Bazley's bounds for two electrons on a 4-sphere

Two electrons on the surface of a 4-sphere in ℝ⁵ have H = −½(∇₁² + ∇₂²) + V, with V = 8/r along the chord r, for unit radius. For a radius of 8 bohr the energy is E/64 hartree. E is the second level of symmetry ³D°, whose states are functions of r times (x₁y₂ − x₂y₁)(z₁ + z₂) + (x₁z₂ − x₂z₁)(y₁ + y₂).

Bounds are rounded outwards (lower ones down, upper ones up). Gaps and other percentages come from the printed numbers.

Write the state as f(r) times the free state with orbital momenta 1 and 2. On f, H = 7 + K + V, and means ⟨…⟩ have the weight r⁵(4 − r²)³ on [0, 2]. Here Krᵏ = ¼k(k + 12) rᵏ − k(k + 4) rᵏ⁻², so Kr² = −12 + 7r² and Kr⁴ = −32r² + 16r⁴. ⟨Krᵏ⟩ = 0 and ⟨r⟩ = 1280/1001 give ⟨r⁻¹⟩ = 64/77, ⟨r²⟩ = 12/7, ⟨r³⟩ = 1024/429, ⟨r⁴⟩ = 24/7, ⟨r⁵⟩ = 12288/2431, ⟨r⁶⟩ = 160/21, ⟨r⁷⟩ = 49152/4199, ⟨r⁸⟩ = 128/7 and ⟨r⁹⟩ = 65536/2261.

K has eigenfunctions f₀ = 1, f₁ = 1 − (7/12)r² and f₂ = 1 − (4/3)r² + (3/8)r⁴, at 0, 7 and 16, and ⟨f₁²⟩ = ⟨1 − (7/6)r² + (49/144)r⁴⟩ = 1 − 2 + 7/6 = 1/6 and ⟨f₂²⟩ = ⟨1 − (8/3)r² + (91/36)r⁴ − r⁶ + (9/64)r⁸⟩ = 1 − 32/7 + 26/3 − 160/21 + 18/7 = 1/21. If P projects on the first n, Schwarz's inequality gives Bazley's V ≥ P(PV⁻¹P)⁻¹P. K plus this smaller operator is an n × n matrix with all other levels untouched, so its levels are lower bounds. V⁻¹ = r/8 needs
⟨f₀|r|f₀⟩ = ⟨r⟩ = 1280/1001
⟨f₀|r|f₁⟩ = ⟨r − (7/12)r³⟩ = 1280/1001 − 1792/1287 = −1024/9009
⟨f₁|r|f₁⟩ = ⟨r − (7/6)r³ + (49/144)r⁵⟩ = 1280/1001 − 3584/1287 + 12544/7293 = 32768/153153
⟨f₀|r|f₂⟩ = ⟨r − (4/3)r³ + (3/8)r⁵⟩ = 1280/1001 − 4096/1287 + 4608/2431 = −1280/153153
⟨f₁|r|f₂⟩ = ⟨r − (23/12)r³ + (83/72)r⁵ − (7/32)r⁷⟩ = 1280/1001 − 5888/1287 + 42496/7293 − 10752/4199 = −5120/171171
⟨f₂|r|f₂⟩ = ⟨r − (8/3)r³ + (91/36)r⁵ − r⁷ + (9/64)r⁹⟩ = 1280/1001 − 8192/1287 + 7168/561 − 49152/4199 + 9216/2261 = 177920/2909907.
Normalized, V⁻¹ ≈ [[0.1598, −0.03480, −0.004787], [−0.03480, 0.1605, −0.04197], [−0.004787, −0.04197, 0.1605]], which is inverted before rounding.
For n = 2, inverting and adding K gives [[6.5663, 1.4241], [1.4241, 13.5407]], with second eigenvalue 10.0535 + √(3.4872² + 1.4241²) ≈ 13.820 < 16, so E − 7 ≥ 13.820.
For n = 3, inverting and adding K gives [[6.622, 1.597, 0.615], [1.597, 14.075, 1.898], [0.615, 1.898, 22.745]], with second eigenvalue 13.956 < 27, so E − 7 ≥ 13.955.

From above, ⟨1/r − (7/12)r⟩ = 64/77 − 320/429 = 256/3003 and ⟨1/r − (7/6)r + (49/144)r³⟩ = 64/77 − 640/429 + 3136/3861 = 4096/27027 give the Ritz matrix [[6.6494, 1.6705], [1.6705, 14.2745]], with second eigenvalue 10.46195 + √(3.81255² + 1.6705²) ≈ 14.624. Here are the bounds on E − 7, with gaps relative to V's shift of this level, about 6.99.
n | lower | upper | gap
2 | 13.820 | 14.625 | 12%
3 | 13.955 | 14.006 | 0.73%
4 | 13.974 | 13.990 | 0.23%
8 | 13.98437 | 13.98521 | 0.012%
16 | 13.985039 | 13.985080 | 0.00059%
32 | 13.9850744 | 13.9850761 | 2.4×10⁻⁵%
The last step divides the gap by 0.00059/(2.4×10⁻⁵) ≈ 25 ≈ 2^4.6, and 95% of the rest is the lower bound's, measured from the middle of the final enclosure. Even functions miss the cusp f′(0)/f(0) = 8/5. Inner projections and Rayleigh–Ritz on 6 powers of r, odd ones included (20 ms), give 13.9850760106 ≤ E − 7 ≤ 13.9850760131. Altogether 20.9850760106 ≤ E ≤ 20.9850760131.